Ground-state energy of a 3:2 mixture of point ions with Z = 1 and 3 in 3 dimensions

Classical point ions of the species P and Q, with charges Z = 1 and 3, fill space in the proportions 3:2. The pair energy is Z_i Z_j/r. A rigid background of charge density −1 neutralizes them, so a formula unit takes the volume 9. Bound E₀, the infimum of the energy per formula unit P₃Q₂ over all periodic arrangements, with any cell.

Bounds are rounded outwards (lower ones down, upper ones up). Gaps and other differences come from the printed bounds.

Spread each charge over a ball of radius a. That can only lower the repulsions, and the smeared system's field energy is nonnegative. Undoing the self-energy and the change in the background's attraction leaves −3Z²/(5a) − 2πZa²/5 per particle (Onsager, Lieb and Narnhofer). With one radius for all, the best volume is ΣZ²/ΣZ = 21/9, so a = 0.8228 and E₀ ≥ −22.971 (bounds use the unrounded a). It's better to let each cover just the background that it neutralizes, which gives −0.9Z²/a:
species | a | bound per particle | number
P | 0.62035 | −1.45080 | 3
Q | 0.89470 | −9.05332 | 2
The sum is E₀ ≥ −22.4591.

Neutral crystals can coexist as thick slabs, and their energies add. The table gives Ewald energies per particle. It has the pure crystals and the best compounds tried (overall or for this composition), whose free parameters are tuned within a range.
formula | structure type | if unmixed | change | value, at most
P | bcc | – | – | −1.44423
Q | bcc | – | – | −9.01236
PQ | CsCl | −5.22830 | 0.0021 | −5.22624
PQ₂ | MoSi₂ (c/a = 3.48) | −6.48965 | 0.0016 | −6.48803
P₅Q | CaCu₅ (c/a = 0.71) | −2.70559 | −0.0021 | −2.70768
P₁₃Q | NaZn₁₃ | −1.98481 | 0.00018 | −1.98463
The lowest combination with the right composition is (7/5) Q + (3/5) P₅Q, with E ≤ −22.3649. Here P₅Q is P6/mmm with a = 2.356 and c/a = 0.706, Q at (0, 0, 0), P at (1/3, 2/3, 0) and (1/2, 0, 1/2). This state is 0.0942 above the better smearing bound. Overlaps account (from unrounded values) for 6.2% (P–P), 3.0% (P–Q) and 19.8% (Q–Q), and field energy for the rest.

More generally, replace each pair energy by a smooth h_ij(r) that is no larger. If the matrix of Fourier transforms ĥ_ij(k) is positive semidefinite, the sum of h over all pairs and self-pairs is a sum of squares over k, so keeping k = 0 alone gives E₀ ≥ [Σ n_i n_j ∫(h_ij − v_ij)/9 − Σ n_i h_ii(0)]/2, where n = 3, 2 and v_ij is the true pair energy. A semidefinite program takes h_ij as a Gaussian-smoothed pair energy plus a polynomial in r² times a Gaussian, and interval arithmetic verifies it. Its dual is the relaxed optimum, a set of neighbour shells (uncertified, and counted only above 0.02 neighbours) that no crystal need have. The uniform balls aren't among these functions, which is why a low degree can do worse. The table has the nearest shell of each kind of pair. Gaps are relative to the size of the upper bound.
method | P around P | Q around P | Q around Q | lower bound | gap | seconds (per Gaussian width)
one radius | – | – | – | −22.971 | 2.7% | –
own radii | – | – | – | −22.4591 | 0.42% | –
degree 3 | 14.9 at 1.21 | 2.03 at 1.44 | 13 at 1.67 | −22.514 | 0.67% | 0.6
degree 7 | 4.8 at 1.14 | 6.19 at 1.40 | 8.03 at 1.66 | −22.4359 | 0.32% | 0.8
degree 15 | 3.62 at 1.13 | 6.74 at 1.40 | 7.19 at 1.66 | −22.4249 | 0.27% | 1.5
degree 25 | 3.52 at 1.13 | 6.79 at 1.40 | 7.14 at 1.66 | −22.4245 | 0.27% | 3.1
So −22.4245 ≤ E₀ ≤ −22.3649. For comparison, Q has 8 Q around Q at 1.57; P₅Q has 4.8 P around P at 1.07, 1.2 Q around P at 1.36 and 2 Q around Q at 1.66.

Do the species mix? For one species with Z = 1 at density 1, the same method proves an energy ε of at least −1.44811 per particle. By scaling, a fully separated state, whatever its crystals, has E ≥ Σ n Z^(5/3) ε ≥ −22.4175, and the pure crystals above give E ≤ −22.3574. No trial state here is below −22.4175, so the bounds only show that mixing saves at most 0.0671 per formula unit.